A particle in a polyomino of 16 squares with one partition

· A B · ·
C D E F G
H I J K L
M N O P ·

A to P are unit squares. A wall of zero thickness stands between K and P. Bound the lowest eigenvalue λ of the continuum −∇² in the lettered region, with ψ = 0 on its walls. How much does λ rise when one square is removed?

Bounds, including those on each rise, are rounded outwards (lower ones down, upper ones up). Gaps and rises come from the printed bounds.

Enlarging the region lowers λ, so the enclosing 5×4 box gives λ ≥ π²(1/25 + 1/16) ≥ 1.011. Rounding it into a disc of the same area 16 also lowers it (Faber–Krahn), so λ ≥ 2.4048²π/16 ≥ 1.135. Along a wall-to-wall chord of length ℓ, the kinetic energy is at least π²/ℓ² per unit probability. Summed over the axis-parallel chords through a point, 1/ℓ² is 1/25 + 1/16 = 41/400 in D, E, I and J; 1/16 + 1/16 = 1/8 in N and O; 1/25 + 1/9 = 34/225 in C and H; 1/16 + 1/9 = 25/144 in M; 1/25 + 1/4 = 29/100 in F, G, K and L; 1/16 + 1/4 = 5/16 in A and B; and no less in P. So λ ≥ 41π²/400 ≥ 1.011.

The inscribed 3×3 rectangle CDEHIJMNO gives λ ≤ 2π²/9 ≤ 2.194. A better trial state mixes the normalized ground states of three rectangles, each extended by zero: u₁ on CDEHIJMNO (3×3, level 2.194), u₂ on CDEFGHIJKL (5×2, level 2.863) and u₃ on ABDEIJNO (2×4, level 3.085). Where they overlap, (∫uᵢuⱼ, ∫∇uᵢ·∇uⱼ) is (0.593, 0.886) for u₁u₂; (0.722, 1.24) for u₁u₃; (0.626, 0.634) for u₂u₃. These are rounded to the safe side, and ψ = 10u₁ + 6u₂ + 5u₃ has ∫ψ² ≥ 341.92 and ∫|∇ψ|² ≤ 667.953, so λ ≤ 1.954.

Hersch's method gives each shared edge its own number p, and adds p∫ψ² over that edge to the energy on one side and −p∫ψ² on the other, which changes nothing in total. Each square then separates into intervals with these Robin coefficients at their ends (∞ at walls), and λ is at least the lowest square's level. The table gives each interval's two coefficients and its ground state, with rounded constants and coordinates measured within the square, and adds up the exact levels, each rounded down.

square | x ends: ground state | y ends: ground state | level ≥
A | (∞, −0.03): sin(1.55x) | (−1.29, ∞): sinh(0.960(1−y)) | 2.407 − 0.923 = 1.484
B | (0.03, ∞): sin(1.59(1−x)) | (−1.32, ∞): sinh(1.01(1−y)) | 2.527 − 1.024 = 1.503
C | (∞, −1.17): sinh(0.726x) | (−0.22, ∞): sin(1.42(1−y)) | −0.528 + 2.007 = 1.479
D | (1.17, 0.02): cos(0.924x − 0.90) | (−0.18, 1.29): sin(0.796(1−y) + 0.55) | 0.853 + 0.633 = 1.486
E | (−0.02, 0.98): cos(0.839x + 0.024) | (−0.09, 1.32): cos(0.881y + 0.10) | 0.703 + 0.775 = 1.478
F | (−0.98, 1.31): sinh(0.929(1−x) + 0.89) | (−0.06, ∞): sin(1.53(1−y)) | −0.864 + 2.345 = 1.481
G | (−1.31, ∞): sinh(0.995(1−x)) | (0.01, ∞): sin(1.58(1−y)) | −0.990 + 2.487 = 1.497
H | (∞, −0.77): sin(0.812x) | (0.72, 0.22): cos(0.908y − 0.67) | 0.659 + 0.824 = 1.483
I | (0.77, 0.07): cos(0.831x − 0.75) | (0.73, 0.18): cos(0.888y − 0.69) | 0.690 + 0.788 = 1.478
J | (−0.07, 1.07): cos(0.828x + 0.084) | (0.92, 0.09): cos(0.898y − 0.80) | 0.685 + 0.805 = 1.490
K | (−1.07, 1.3): sinh(1.04(1−x) + 1.1) | (∞, 0.06): sin(1.61y) | −1.084 + 2.585 = 1.501
L | (−1.3, ∞): sinh(0.978(1−x)) | (∞, −0.01): sin(1.56y) | −0.956 + 2.447 = 1.491
M | (∞, −0.76): sin(0.828x) | (∞, −0.72): sin(0.891y) | 0.686 + 0.794 = 1.480
N | (0.76, 0.1): cos(0.848x − 0.73) | (∞, −0.73): sin(0.876y) | 0.719 + 0.767 = 1.486
O | (−0.1, 2.91): sin(1.12(1−x) + 0.37) | (∞, −0.92): sin(0.486y) | 1.244 + 0.236 = 1.480
P | (−2.91, ∞): sinh(2.89(1−x)) | (∞, ∞): sin(πy) | −8.365 + 9.869 = 1.504

Hence λ ≥ 1.478, set by E and I. Subdividing tightens this. Each row below uses the optimal p on its grid for the lower bound, and Rayleigh–Ritz with piecewise biquadratic functions for the upper one. Graded parts grow as 1:3:5:… from both ends.

parts per side | numbers p | functions | lower | upper | gap/upper | time
1 | 22 | 45 | 1.485 | 1.621 | 8.4% | 6 ms
2 equal | 108 | 217 | 1.526 | 1.603 | 4.8% | 20 ms
4 equal | 472 | 945 | 1.555 | 1.595 | 2.5% | 40 ms
8 equal | 1968 | 3937 | 1.571 | 1.592 | 1.3% | 0.1 s
8 graded | 1968 | 3937 | 1.5796 | 1.5887 | 0.57% | 0.2 s
16 graded | 8032 | 16065 | 1.5853 | 1.5881 | 0.18% | 0.9 s

The certificate's 1.478 closes 76% of the gap between Faber–Krahn's 1.135 and the upper bound 1.5881.

Removing a square can only raise λ. The same method encloses the new level, here for seven of the squares, favouring the well-occupied ones, beside the (uncertified) probability that each held before. Rises are measured from [1.5853, 1.5881].

removed | probability | lower | upper | rise
C | 2.4% | 1.914 | 1.922 | 20% to 22%
D | 16% | 2.832 | 2.847 | 78% to 80%
E | 15% | 2.623 | 2.630 | 65% to 66%
H | 5.3% | 2.033 | 2.041 | 28% to 29%
I | 23% | 3.064 | 3.077 | 92% to 95%
J | 18% | 3.107 | 3.117 | 95% to 97%
K | 3.2% | 1.872 | 1.876 | 17% to 19%